The ground-state spin of Fe₆ as a sulfide-bridged prismane

Sites 1, 3, 4, 6 are Fe³⁺ (s = 5/2); sites 2, 5 are Fe²⁺ (s = 2). H = Σ J Sᵢ·Sⱼ over 12 bonds (model values, cm⁻¹):
J = 250 on 1–6, 3–4
J = 200 on 1–2, 1–3, 2–3, 4–5, 4–6, 5–6
J = 150 on 1–5, 2–4, 2–6, 3–5
Without diagonalizing, which total spin from 0 to 14 has the least energy E(S)? M is the total Sᶻ.

Bounds are rounded outwards (lower ones down, upper ones up). Differences and the percentage come from the printed bounds.

Lieb–Mattis fails on the loop 1–2–3–1, with its 3 antiferromagnetic bonds. A best collinear state turns 3, 6 down and frustrates 1–2, 1–5, 2–4, 4–5, for an energy −12625 + 2×3500 = −5625 and |M| = 4. Others tie with it at |M| = 0.

S(A) sums the spins on the sites A, and a ⊗ b → c gives the sizes of two spins and of their sum. In a coupled state Sᵢ acts as gᵢS(A) (projection theorem), with g = 1 at first. Joining A to B adds the energy K times the product S(A)·S(B), where K = Σ J gᵢgⱼ over the bonds between them:
  Align S(1,4) to 5: g = 1/2.
  Align S(2,5) to 4: g = 1/2.
  Align S(3,6) to 5: g = 1/2.
  S(1,4) with S(3,6), 5 ⊗ 5 → 3: product (12 − 30 − 30)/2 = −24, K = 2×200×(1/2)×(1/2) + 2×250×(1/2)×(1/2) = 225, energy −5400; g scales by 1/2 and 1/2.
  S(1,3,4,6) with S(2,5), 3 ⊗ 4 → 1: product (2 − 12 − 20)/2 = −15, K = 4×200×(1/4)×(1/2) + 4×150×(1/4)×(1/2) = 175, energy −2625.
So min E ≤ −5400 − 2625 = −8025, with S = 1. A matrix-product state certifies E(1) ≤ −8038.2. Any sector with a lower bound above that is out.

Split H − 700M into solvable pieces, whose minima add up to a lower bound. M′ is a piece's own M:
  50 S(1,2,3)² − 200M′ is least at spin 1: 50×2 − 200×1 = −100; likewise S(4,5,6)²
  50 S(1,2,6)² − 200M′ is least at spin 1: 50×2 − 200×1 = −100; likewise S(1,5,6)², S(2,3,4)² and S(3,4,5)²
  25 S(1,3,5)² − 100M′ is least at spin 1: 25×2 − 100×1 = −50; likewise S(2,4,6)²
  50 S(1,4)·S(3,6) is least at 5 ⊗ 5 → 0: 50×(−30) = −1500
Bonds in several pieces get their full J: 2×100 = 200 on 1–2; 100 + 2×50 = 200 on 1–3; 100 + 50 = 150 on 1–5; 2×100 + 50 = 250 on 1–6 (and bonds equivalent by symmetry). The pieces' fields total 3×200 + 100 = 700 on every site. Subtract the squares' s(s+1) terms, 8225. The sum is −2×100 − 4×100 − 2×50 − 1500 − 8225 = −10425, so at M = S, E(S) ≥ −10425 + 700S. That reaches −8038.2 at S ≈ 3.41, and excludes S ≥ 4.

A moment bound minimizes ⟨H⟩ requiring only ⟨O†O⟩ ≥ 0 for spin polynomials O of a given degree (at degree 3, scalars and vectors on connected sites), and that S² acts as S(S+1) in the moments used. Optimality adds two facts about a sector's lowest state: ⟨[H, Sᵢ·Sⱼ×Sₖ]⟩ = 0, and ⟨[O, [H, O]]⟩ ≥ 0 for O = Σ c Sᵢ·Sⱼ. Certified bounds on E(S) (costs are for S = 1), with a dash where one wasn't run:
S | multiplets | degree 1 (6 moments, <0.1 s) ≥ | degree 2 (45, <0.1 s) ≥ | + optimality (45, 0.1 s) ≥ | + degree 3 (228, 1 s) ≥ | trial ≤
0 | 90 | −9375.1 | −8022.4 | −8022.3 | −8013.8 | −8013.6
1 | 255 | −9496.5 | −8046.7 | −8046.3 | −8038.3 | −8038.2
2 | 381 | −9300.1 | −7845.9 | −7845.3 | −7838.1 | −7838.0
3 | 454 | −8873.6 | −7419.8 | – | – | –
The spins not listed are already excluded.

Degree 1 removes none; degree 2 removes S = 0, 2 and 3. E(1) is enclosed to 0.1 cm⁻¹ (0.0012% of 8038.2). So the ground state has S = 1, and not the collinear 0 or 4. The lowest level of another spin lies between −8013.8 + 8038.2 = 24.4 and −8013.6 + 8038.3 = 24.7 cm⁻¹ higher.

Uncertified mean ⟨Sᶻᵢ⟩ at M = S = 1 in the last relaxation (trial state in brackets): −0.37 (−0.37) on {1,3,4,6}, 1.25 (1.25) on {2,5}. Over all sites they add up to M, apart from rounding.